A donor in a parabolic dot

The confinement has ω_x = 0.1, ω_y = 0.5 and ω_z = 2. In effective atomic units and without spin, H = ½p² + 0.005x² + 0.125y² + 2z² − 1/r. Enclose E, the lowest level with even parity under x → −x, even parity under y → −y and odd parity under z → −z, in the 3D continuum.

Bounds, including intermediate ones, are rounded outwards (lower ones down, upper ones up). Gaps and percentages come from the printed numbers.

Expanded, H = H₀ − 1/r with H₀ = ½p² + 0.005x² + 0.125y² + 2z². Its normal modes have Ω = 0.1 along x; Ω = 0.5 along y; Ω = 2 along z, with one quantum of 2 for the odd parity. So its spectrum in the sector starts at E₀ = 3.3.

Dropping the harmonic terms leaves the Coulomb level n = 2, so E ≥ −1/8. Giving 0.125p² to the attraction puts its level n = 2 at −0.125/0.25. Then H₀ − 0.125p² starts at 3.3·√0.75 ≥ 2.8578. Together, E ≥ 2.3578. From above, the trial function r e^(−λr) with nℓ, abs(m) = 2p, 0 has ⟨H⟩ = 0.5λ² − 0.5λ + 9.195/λ², and λ = 2.2 gives E ≤ 3.2198.

To prove E ≥ ε, show that H − ε has no negative eigenvalue. For a share t of the kinetic energy, write H − ε = [t(p² + λ²)/2 − 1/r] + W. The bracket is diagonal in the Sturmians, which are Coulomb functions with the common exponent λ and ⟨1/r⟩ = 1. Its entries are tλn − 1, with n = radial nodes + ℓ + 1, so only the first few are negative. If W ≥ 0, then W ≥ WP(PWP)⁻¹PW for any projector P (Aronszajn), and with P on a few Sturmians that leaves a finite matrix. For one function φ, with w = ⟨s, Wφ⟩ on each Sturmian s, the determinant changes sign, so that one negative eigenvalue is lifted, if ⟨φ, Wφ⟩ + Σw²/(tλn − 1) < 0. Sturmians left out of a table have w = 0.

Take t = 0.17, λ = 2.5 and ε = 2.46. Then H₀ − 0.085p² starts at 3.3·√0.83 ≥ 3.0064. That is at least ε + tλ²/2 = 2.99125, so W ≥ 0. For the single Sturmian φ with nℓ, abs(m) = 2p, 0,
  Wφ = [4.15/r − 5.585 + 0.005x² + 0.125y² + 2z²]φ.
The table has each operator's element between s and φ at λ = 1. By scaling, w is their sum with the weights −5.585/2.5 = −2.234, 0.005/2.5³ = 0.00032, 0.125/2.5³ = 0.008 and 2/2.5³ = 0.128, plus 4.15 for s = φ.
s (nℓ, abs(m)) | overlap | x² | y² | z² | w | tλn − 1 | w²/(tλn − 1)
2p, 0 | 2 | 3 | 3 | 9 | 0.8590 | −0.15 | −4.919
3p, 0 | −1 | −9/2 | −9/2 | −27/2 | 0.4686 | 0.275 | 0.7985
4p, 0 | 0 | 9√10/10 | 9√10/10 | 27√10/10 | 1.117 | 0.7 | 1.782
4f, 2 | 0 | 2√6 | −2√6 | 0 | −0.03762 | 0.7 | 0.0020
4f, 0 | 0 | −6√10/5 | −6√10/5 | 12√10/5 | 0.9399 | 0.7 | 1.262
5p, 0 | 0 | −3√5/10 | −3√5/10 | −9√5/10 | −0.2632 | 1.125 | 0.06158
5f, 2 | 0 | −√3 | √3 | 0 | 0.01330 | 1.125 | 1.6e-4
5f, 0 | 0 | 3√5/5 | 3√5/5 | −6√5/5 | −0.3323 | 1.125 | 0.09815
The last column and ⟨φ, Wφ⟩ = 0.8590 add up to −0.056 < 0. That lifts the bracket's only negative entry, so E ≥ 2.46.

A mixture φ = Σ c·s does better, at t = 0.16, λ = 2.5 and ε = 2.508. Then H₀ − 0.08p² starts at 3.3·√0.84 ≥ 3.0244. That covers ε + tλ²/2 = 3.008. With ⟨X⟩ for ⟨s, Xφ⟩ at λ = 2.5,
  w = ⟨s, Wφ⟩ = 2.1·n·c − 5.633⟨1⟩ + 0.005⟨x²⟩ + 0.125⟨y²⟩ + 2⟨z²⟩.
s (nℓ, abs(m)) | c | ⟨1⟩ | ⟨x²⟩ | ⟨y²⟩ | ⟨z²⟩ | w | tλn − 1 | w²/(tλn − 1)
2p, 0 | 15 | 12.800 | 3.5167 | 3.5167 | 9.3358 | 10.026 | −0.2 | −502.60
3p, 0 | −2 | −7.767544 | −5.552421 | −5.552421 | −13.62148 | 3.1898 | 0.2 | 50.874
4p, 0 | −1 | −0.33509 | 3.4017 | 3.4017 | 6.3650 | 6.6598 | 0.6 | 73.922
4f, 2 | 0 | 0 | 6.2707 | −6.2707 | 0 | −0.75248 | 0.6 | 0.944
4f, 0 | −1 | −1.6000 | −5.4973 | −5.4973 | 5.2345 | 10.367 | 0.6 | 179.12
5p, 0 | 0 | 0.8485281 | −0.1809582 | −0.1809582 | 2.172416 | −0.45845 | 1 | 0.210
5f, 2 | 0 | 0 | −2.3383 | 2.3383 | 0 | 0.28060 | 1 | 0.0787
5f, 0 | 0 | 0.565685 | 2.49009 | 2.49009 | 1.12923 | −0.60433 | 1 | 0.365
6p, 0 | 0 | 0 | −0.64516 | −0.64516 | −2.9618 | −6.0075 | 1.4 | 25.779
6f, 2 | 0 | 0 | −0.52118 | 0.52118 | 0 | 0.062542 | 1.4 | 0.00279
6f, 0 | 0 | 0 | 0.083706 | 0.083706 | −3.0474 | −6.0839 | 1.4 | 26.438
6h, 2 | 0 | 0 | −1.1085 | 1.1085 | 0 | 0.13302 | 1.4 | 0.0126
6h, 0 | 0 | 0 | 1.0818 | 1.0818 | −2.1636 | −4.1866 | 1.4 | 12.520
7p, 0 | 0 | 0 | 0.19472 | 0.19472 | 0.74644 | 1.5182 | 1.8 | 1.2805
7f, 2 | 0 | 0 | 0.31678 | −0.31678 | 0 | −0.038014 | 1.8 | 8.03e-4
7f, 0 | 0 | 0 | −0.18696 | −0.18696 | 0.89973 | 1.7752 | 1.8 | 1.7507
7h, 2 | 0 | 0 | 0.32000 | −0.32000 | 0 | −0.038400 | 1.8 | 8.19e-4
7h, 0 | 0 | 0 | −0.31229 | −0.31229 | 0.62458 | 1.2086 | 1.8 | 0.812
Here Σ cw = 127.0 and the last column sums to −128.5. Their total is negative, so E ≥ 2.508.

Now P takes all Sturmians with n ≤ N. The upper bound is Rayleigh–Ritz's in the same shells, with its own λ, and both are checked in interval arithmetic.
N | functions | λ | t | lower | upper | gap/binding | seconds, given λ
2 | 1 | 2.5 | 0.17 | 2.46 | 3.22 | 1.1 | 0.009
3 | 2 | 3.5 | 0.103 | 2.482 | 3.01 | 0.74 | 0.01
4 | 5 | 2.8 | 0.136 | 2.532 | 2.72 | 0.26 | 0.01
6 | 14 | 2.8 | 0.131 | 2.556 | 2.614 | 0.081 | 0.02
8 | 30 | 4 | 0.075 | 2.5727 | 2.593 | 0.028 | 0.01
11 | 70 | 3 | 0.116 | 2.5806 | 2.5844 | 0.0053 | 0.04
15 | 168 | 4 | 0.074 | 2.58217 | 2.58258 | 5.7e-4 | 0.07
21 | 440 | 4 | 0.0741 | 2.582390 | 2.582404 | 2.0e-5 | 1
The binding energy obeys 0.717596 ≤ E₀ − E ≤ 0.717610, and relative gaps use its lower end. The earlier lower bounds fall short of the best upper one by 377% (free atom), 31% (shared kinetic energy), 17% (one-function projection) and 10% (mixture).

Keeping only the lowest angular momenta, at N = 15 and the same λ, with t searched afresh:
max ℓ | its weight in ψ at N = 21 (uncertified) | lower | upper
1 | 0.8042 | 2.496 | 2.94
3 | 0.1591 | 2.554 | 2.667
5 | 0.0293 | 2.5728 | 2.606
7 | 0.0057 | 2.5788 | 2.5890
9 | 0.0012 | 2.5811 | 2.5844

The best Ritz function's moments (uncertified), with the first trial's in brackets, are ⟨1/r⟩ ≈ 0.837 (1.10), ⟨x²⟩ ≈ 1.05 (0.310), ⟨y²⟩ ≈ 0.674 (0.310) and ⟨z²⟩ ≈ 0.705 (0.930).

Other levels, bounded the same way:
sector | level | lower | upper | level − E ≥ | ≤
even in x, even in y, even in z | 1 | 0.21989 | 0.21990 | −2.36252 | −2.36249
odd in x, even in y, even in z | 1 | 0.98945 | 0.99008 | −1.59296 | −1.59231
odd in x, even in y, odd in z | 1 | 3.0281 | 3.0314 | 0.4456 | 0.4491

Varying a factor on the confining frequencies:
factor | E₀ | binding at least | at most
0.3 | 0.99 | 0.44077 | 0.44078
0.7 | 2.31 | 0.61917 | 0.61919
1 | 3.3 | 0.71759 | 0.71761
1.4 | 4.62 | 0.82649 | 0.82661